Ground state of 5 particles with the Riesz repulsion 1/r² on a prolate spheroid

5 identical classical particles lie on the spheroid ρ² + (z/2)² = 1 (ρ is the distance from the z axis). Each of the 10 pairs adds v = 1/r², with r the straight-line distance. Enclose the lowest energy E₀ over all configurations.

Bounds, including the cost of any other n, are rounded outwards (lower ones down, upper ones up) after allowing for numerical error, which can move even a round value. Gaps come from the printed bounds, and shares of the gap are rounded so that they add up.

The tangent in r² at r = 3.16 gives v ≥ 0.20028 − 0.010029r² (rounded outwards). All points lie in a ball of squared radius 4, so Σ_pairs r² ≤ 100, and E₀ ≥ 0.99. A regular 5-gon at ρ = 1 has the distances 1.176, 1.902. Unrounded, they give v = 0.724, 0.276, so E₀ ≤ 5.01.

The best of 600 numerical descents (point group C2), with its particles grouped by place on the meridian, and with distances and energies from the unrounded positions:
particles | ρ | z | azimuths φ (°) | nearest r
1 | 0.144 | 1.979 | 0 | 1.822
1 | 0.964 | 0.529 | 197 | 1.822
1 | 1 | 0 | 71 | 1.826
1 | 0.964 | −0.529 | 305 | 1.822
1 | 0.144 | −1.979 | 142 | 1.822
Pairs between rows add 0.301200 (1 with 2), 0.206455 (1 with 3), 0.141207 (1 with 4), 0.063519 (1 with 5), 0.299819 (2 with 3), 0.279943 (2 with 4), 0.141207 (2 with 5), 0.299819 (3 with 4), 0.206455 (3 with 5), 0.301200 (4 with 5). The total, verified and rounded up, gives E₀ ≤ 2.24083.

Let K(x, x′) = Σ_m K_m(s, s′) cos m(φ − φ′), s being the place on the meridian. If each K_m is a positive semidefinite form in a few functions of s, then Σ_ij K, with i = j included, is a sum of squares. Subtracting it and sharing the one-body terms among the pairs gives E₀ ≥ 10 min [v − 2K(x, x′) + W(x) + W(x′)] with W = −K(x, x)/4. With functions adapted to the trial configuration above, a semidefinite program picks K at sampled positions, and the minimum is then bounded rigorously on small cells that cover all positions. Its dual, the relaxed optimum, is a pair distribution that no configuration need have. The table gives its (uncertified) particle count and mean z in zones cut midway between the rows above, omitting zones with under 0.01 and merging neighbours whose means nearly coincide. Gaps are relative to 5a|v′(a)| = 3.02, with a = 1.82 the median nearest distance.
functions for m = 0, 1, … | relaxed optimum | lower bound | gap | seconds
3 1 | 1.32 at 1.89, 1.19 at 0.62, 1.18 at −0.66, 1.31 at −1.9 | 1.989 | 8.3% | 3.9
4 2 | 1.39 at 2, 0.81 at 0.31, 1.43 at −0.19, 1.37 at −2 | 2.063 | 5.9% | 3.9
6 4 2 | 0.99 at 1.98, 1.04 at 0.56, 0.93 at 0.01, 1.05 at −0.56, 0.99 at −1.98 | 2.23539 | 0.18% | 4.9
8 6 4 2 1 | 1 at 1.98, 1.32 at 0.46, 0.35 at ≈0, 1.33 at −0.46, 1 at −1.98 | 2.23930 | 0.051% | 5.1
11 8 7 6 4 2 1 | 1 at 1.98, 1.28 at 0.46, 0.46 at −0.01, 1.26 at −0.47, 1 at −1.98 | 2.24024 | 0.020% | 5.3

Of the best kernel's gap of 0.00059 (with shares from unrounded values), 48% is the trial's Σ_ij K, led by m = 3 (45%). Passing from sampled positions to whole cells loses 43%, and the rest is pairs above the minimum.

The number n of particles with |z| < 2 cos(π/4) ≈ 1.414 is 3 in the trial and 3 in the best kernel's relaxed optimum. Once n is fixed, pairs with two, one or no particles there can have separate minima. For n = 3 a new kernel gives 3 × 0.22894059 + 6 × 0.22236395 + 1 × 0.21921406 ≥ 2.24021. One more kernel is made for n = 0 to 2 together and one for n = 4 to 5 together (18 s in all), and each n takes the best bound from any kernel, the earlier ones included:
n | E, at least
0 | 2.62124
1 | 2.51444
2 | 2.33166
3 | 2.24024
4 | 2.32468
5 | 2.41286
Every ground state thus has n = 3, and any other n costs at least 0.083 more. In all, 2.24024 ≤ E₀ ≤ 2.24083, a gap of 0.020% against the tangent's 41%.